Spectral gap of a quantum graph with ten vertices and 14 wires

The wires are BF, CG, DF of length 1; AB, DE, DH of length 2; AJ, BC, GH, HI of length 3; AG, CD, EF, EG of length 4. The Hamiltonian is −d²/dx², with ψ continuous and outgoing slopes that add up to zero at each vertex, so λ₁ = 0. Bound the gap λ₂. How far does it fall when a wire is cut at its midpoint?

Bounds are rounded outwards (lower ones down, upper ones up). Percentages and ratios come from the printed bounds.

Cutting AJ or HI disconnects the graph, so rearrangement compares it only with an interval of the same length 37 (Nicaise): λ₂ ≥ π²/1369 ≥ 0.00720.

From above, take ψ linear on each wire, with A = 7, B = 2, C = 0, D = −2, E = −2, F = 0, G = 0, H = −5, I = −8, J = 12.

wire | ℓ | ∫ψ′² | ∫ψ | ∫ψ²
AB | 2 | 25/2 | 9 | 134/3
AG | 4 | 49/4 | 14 | 196/3
AJ | 3 | 25/3 | 57/2 | 277
BC | 3 | 4/3 | 3 | 4
BF | 1 | 4 | 1 | 4/3
CD | 4 | 1 | −4 | 16/3
CG | 1 | 0 | 0 | 0
DE | 2 | 0 | −4 | 8
DF | 1 | 4 | −1 | 4/3
DH | 2 | 9/2 | −7 | 26
EF | 4 | 1 | −4 | 16/3
EG | 4 | 1 | −4 | 16/3
GH | 3 | 25/3 | −15/2 | 25
HI | 3 | 3 | −39/2 | 129
all | 37 | 245/4 | 9/2 | 1793/3

With its mean removed, λ₂ ≤ (245/4)/(1793/3 − (9/2)²/37) = 27195/265121 ≤ 0.1026.

On all such functions, ∫ψ′² − 0.099∫ψ² has the diagonal (0.7863, 1.635, 1.319, 1.953, 0.67, 2.052, 1.437, 0.9027, 0.2343, 0.2343) and the off-diagonals −1.0165 for ℓ = 1, −0.533 for ℓ = 2, −0.3828 for ℓ = 3 and −0.316 for ℓ = 4. Of its pivots 0.786, 1.27, 1.20, 1.87, 0.518, −0.242, 4.89, 1.16, 0.108, 0.012, one is negative, so these functions' gap exceeds 0.099. The rest of a general ψ vanishes at the vertices, adds its energy without a cross term, and costs at least π²/16. By Cauchy–Schwarz, 1/λ₂ ≤ 1/0.099 + 16/π², so λ₂ ≥ 0.08530. Dividing the wires into equal elements, the same two arguments give:

length | nodes | lower | upper | width/upper | time
1 | 33 | 0.09455 | 0.09548 | 0.97% | 2 ms
1/2 | 70 | 0.09468 | 0.09492 | 0.25% | 3 ms
1/4 | 144 | 0.094713 | 0.094771 | 0.061% | 10 ms
1/8 | 292 | 0.094720 | 0.094736 | 0.017% | 70 ms

On a wire of length ℓ, a solution of energy k² is fixed by its end values, which allows an exact count. The number of levels below k² is Σ⌊kℓ/π⌋ plus the number of negative Gaussian pivots of the vertex matrix with diagonal Σ cot kℓ and off-diagonals −1/sin kℓ.

Here every kℓ is below π, so only the pivots count.

k | pivots, A to J | count
0.30777 | 2.52, 4.13, 3.87, 6.04, 1.62, −1.05, 13.2, 3.67, 0.328, 1.6×10⁻⁵ | 1
0.30778 | 2.52, 4.13, 3.87, 6.04, 1.62, −1.05, 13.2, 3.67, 0.328, −8.4×10⁻⁵ | 2

The count alone gives 0.0947223 ≤ λ₂ ≤ 0.0947286, and its lower bound is 13 times the first one.

A cut only removes a constraint, so it cannot raise λ₂. The same count is repeated for each wire that lies on a loop.

cut | trial ψ at its vertices | new λ₂ ≥ | new λ₂ ≤ | change of midpoint
AG | 7, 0 | 0.056353 | 0.056354 | −41%
AB | 7, 2 | 0.042889 | 0.042890 | −55%
GH | 0, −5 | 0.062988 | 0.062989 | −34%
DH | −2, −5 | 0.053520 | 0.053521 | −43%
BC | 2, 0 | 0.087659 | 0.087660 | −7.5%
BF | 2, 0 | 0.055156 | 0.055157 | −42%
CD | 0, −2 | 0.090693 | 0.090694 | −4.3%
DF | −2, 0 | 0.075594 | 0.075595 | −20%
EF | −2, 0 | 0.091644 | 0.091646 | −3.3%
EG | −2, 0 | 0.087023 | 0.087024 | −8.1%
CG | 0, 0 | 0.094162 | 0.094163 | −0.59%
DE | −2, −2 | 0.094716 | 0.094717 | −0.009%

Among these, the largest fall is 55%, for AB.